Casimir bounds for Fe₈ as a sulfide-bridged trigonal prism with both ends capped

All 8 sites are Fe²⁺ (s = 2). H = Σ J Sᵢ·Sⱼ over 15 bonds (model values, cm⁻¹):
J = 150 on 2–3, 2–4, 3–4, 5–6, 5–7, 6–7
J = 100 on 1–2, 1–3, 1–4
J = 50 on 2–5, 3–6, 4–7, 5–8, 6–8, 7–8
Bound E₀, the lowest of its 390,625 energies, by splitting H into solvable pieces.

Bounds are rounded outwards (lower ones down, upper ones up). Gaps, the slack and its shares come from the printed numbers.

If H is a sum of pieces, E₀ is at least the sum of their lowest eigenvalues. S(A) sums the spins on the sites A, so S(A)² = Σ s(s+1) + 2Σ Sᵢ·Sⱼ. Two such spins of sizes a and b, coupled to c (written a ⊗ b → c), have S(A)·S(B) = [c(c+1) − a(a+1) − b(b+1)]/2. Images are under the 6 symmetries generated by (3 4)(6 7) and (2 3)(5 6).

Minimizing each bond, E₀ ≥ −3×100×2×(2 + 1) − 6×150×2×(2 + 1) − 6×50×2×(2 + 1) = −9000. That would need S₂·S(1,3,4,5) = −4×6 = −24, below its minimum −18.

A star is a site with some of its neighbours. A linear program shares the couplings among stars:
  50 S₅·S(2,6,7,8) ≥ −50×2×(8 + 1) = −900; likewise S₆·S(3,5,7,8) and S₇·S(4,5,6,8)
  25 S₁·S(2,3,4) ≥ −25×2×(6 + 1) = −350
  75 S₂·S(1,3,4) ≥ −75×2×(6 + 1) = −1050; likewise S₃·S(1,2,4) and S₄·S(1,2,3)
  25 S₅·S(6,7) ≥ −25×2×(4 + 1) = −250; likewise S₆·S(5,7) and S₇·S(5,6)
Pairs in several pieces get their full J: 75 + 25 = 100 on 1–2; 2×75 = 150 on 2–3; 2×50 + 2×25 = 150 on 5–6 (and pairs equivalent by symmetry). So E₀ ≥ −3×900 − 350 − 3×1050 − 3×250 = −6950. No weights do better: ⟨Sᵢ·Sⱼ⟩ = −14/3 on 1–2, 1–3, 1–4, 2–3, 2–4, 3–4; −4 on 2–5, 3–6, 4–7, 5–8, 6–8, 7–8; −5 on 5–6, 5–7, 6–7 obeys all such inequalities at this energy. But it makes S(1,2,3,4)² = 24 + 2×(−6×14/3) = −32, below its minimum 0.

Adding triangles and tetrahedra:
  50 S(1,2,3,4)² ≥ 0
  25 S(5,6,7,8)² ≥ 0
  25 S(2,3,4)² ≥ 0
  50 S(5,6,7)² ≥ 0
  50 S₂·S₅ ≥ −50×2×(2 + 1) = −300; likewise S₃·S₆ and S₄·S₇
Pairs in several pieces get their full J: 100 + 50 = 150 on 2–3, 5–6 (and pairs equivalent by symmetry). Subtract the squares' s(s+1) terms, 525×6 = 3150. So E₀ ≥ −3×300 − 3150 = −4050. Bicliques such as S(1,2)·S(3,4) gain nothing.

S(A)², S(B)² and S(A)·S(B) commute, so mixed pieces are solvable too, bonded or not:
  50 S₂·S(1,3,4,5) + 10 S(1,3,4,5)² is least at 2 ⊗ 5 → 3: 50×(−12) + 10×30 = −300 [3 images]
  10 S₁·S(2,3,4) + 15 S(2,3,4)² is least at 2 ⊗ 1 → 1: 10×(−3) + 15×2 = 0
  −20 S₁·S(5,6,7) + 20 S(5,6,7)² is least at 2 ⊗ 1 → 3: −20×2 + 20×2 = 0
  50 S₈·S(5,6,7) + 48 S(5,6,7)² is least at 2 ⊗ 1 → 1: 50×(−3) + 48×2 = −54
  −20 S₂·S(6,7) + 7 S(6,7)² is least at 2 ⊗ 2 → 4: −20×4 + 7×6 = −38 [3 images]
Pairs in several pieces get their full J: 50 + 2×20 + 10 = 100 on 1–2; 20 − 20 = 0 on 1–5, 2–6; 2×50 + 30 + 20 = 150 on 2–3; 96 + 40 + 14 = 150 on 5–6 (and pairs equivalent by symmetry). Subtract the squares' s(s+1) terms, 411×6 = 2466. So E₀ ≥ −3×300 − 54 − 3×38 − 2466 = −3534.

Any state's mean energy bounds E₀ from above. A collinear state with 3, 4, 5, 8 down frustrates 1–2, 3–4, 5–8, 6–7 and gives −4×600 − 2×400 − 5×200 + 200 + 400 + 2×600 = −2400. In a coupled state Sᵢ acts as gᵢS(A) (projection theorem), with g = 1 at first. Joining A to B adds the energy K times the product S(A)·S(B), where K = Σ J gᵢgⱼ over the bonds between them:
  Align S(2,6) to 4: g = 1/2.
  S(2,6) with S₃, 4 ⊗ 2 → 2: product (6 − 20 − 6)/2 = −10, K = 150×(1/2) + 50×(1/2) = 100, energy −1000; g scales by (20 − 10)/6 = 5/3 and −2/3.
  S(2,3,6) with S₅, 2 ⊗ 2 → 1: product (2 − 6 − 6)/2 = −5, K = 50×(5/6) + 150×(5/6) = 500/3, energy −2500/3; g scales by 1/2 and 1/2.
  S(2,3,5,6) with S₇, 1 ⊗ 2 → 1: product (2 − 2 − 6)/2 = −3, K = 150×(1/2) + 150×(5/12) = 137.5, energy −412.5; g scales by (2 − 3)/2 = −1/2 and 3/2.
  S₁ with S(2,3,5,6,7), 2 ⊗ 1 → 3: product (12 − 6 − 2)/2 = 2, K = 100×(−5/24) + 100×(1/6) = −25/6, energy −25/3; g scales by (6 + 2)/12 = 2/3 and 1/3.
  S(1,2,3,5,6,7) with S₄, 3 ⊗ 2 → 1: product (2 − 12 − 6)/2 = −8, K = 100×(2/3) + 150×(−5/72) + 150×(1/18) + 50×(1/2) = 1075/12, energy −2150/3; g scales by (12 − 8)/2 = 2 and −1.
  S(1…7) with S₈, 1 ⊗ 2 → 1: product (2 − 2 − 6)/2 = −3, K = 50×(−1/6) + 50×(−5/36) + 50 = 625/18, energy −625/6.
So E₀ ≤ −1000 − 2500/3 − 412.5 − 25/3 − 2150/3 − 625/6 = −3075, with S = 1.

method | certified E₀ | relative gap to −3305.8
15 bonds | ≥ −9000.0 | 172%
+ 74 stars | ≥ −6950.0 | 110%
+ 10 triangles and tetrahedra | ≥ −4050.0 | 23%
+ 9 bicliques | ≥ −4050.0 | 23%
9 pieces as above | ≥ −3534.0 | 6.9%
best mixed pieces found (<0.1 s) | ≥ −3533.4 | 6.9%
SDP, ⟨O†O⟩ ≥ 0 for O linear in the spins (9 moments, <0.1 s) | ≥ −3845.4 | 16%
SDP, O quadratic (100 moments, <0.1 s) | ≥ −3403.3 | 2.9%
collinear | ≤ −2400.0 | 27%
coupled | ≤ −3075.0 | 7.0%
matrix-product state (80 multiplets kept, S = 1, 2 s) | ≤ −3305.8 | 0

Uncertified ⟨Sᵢ·Sⱼ⟩, averaged over images, in the matrix-product state (coupled state in brackets): −1.42 (−1.81) on 1–2, −2.22 (−1.63) on 2–3, −4.04 (−4.39) on 2–5, −2.63 (−2.31) on 5–6, −0.61 (−0.69) on 5–8. The last split's slack, −3305.8 + 3534 = 228.2, divides among its pieces by how far their means in that state (from unrounded correlations) exceed their minima:
piece | mean | minimum | share with images
50 S₈·S(5,6,7) + 48 S(5,6,7)² | 15 | −54 | 30%
−20 S₂·S(6,7) + 7 S(6,7)² | −19.8 | −38 | 24%
50 S₂·S(1,3,4,5) + 10 S(1,3,4,5)² | −282.3 | −300 | 23%
10 S₁·S(2,3,4) + 15 S(2,3,4)² | 28 | 0 | 12%
−20 S₁·S(5,6,7) + 20 S(5,6,7)² | 24 | 0 | 11%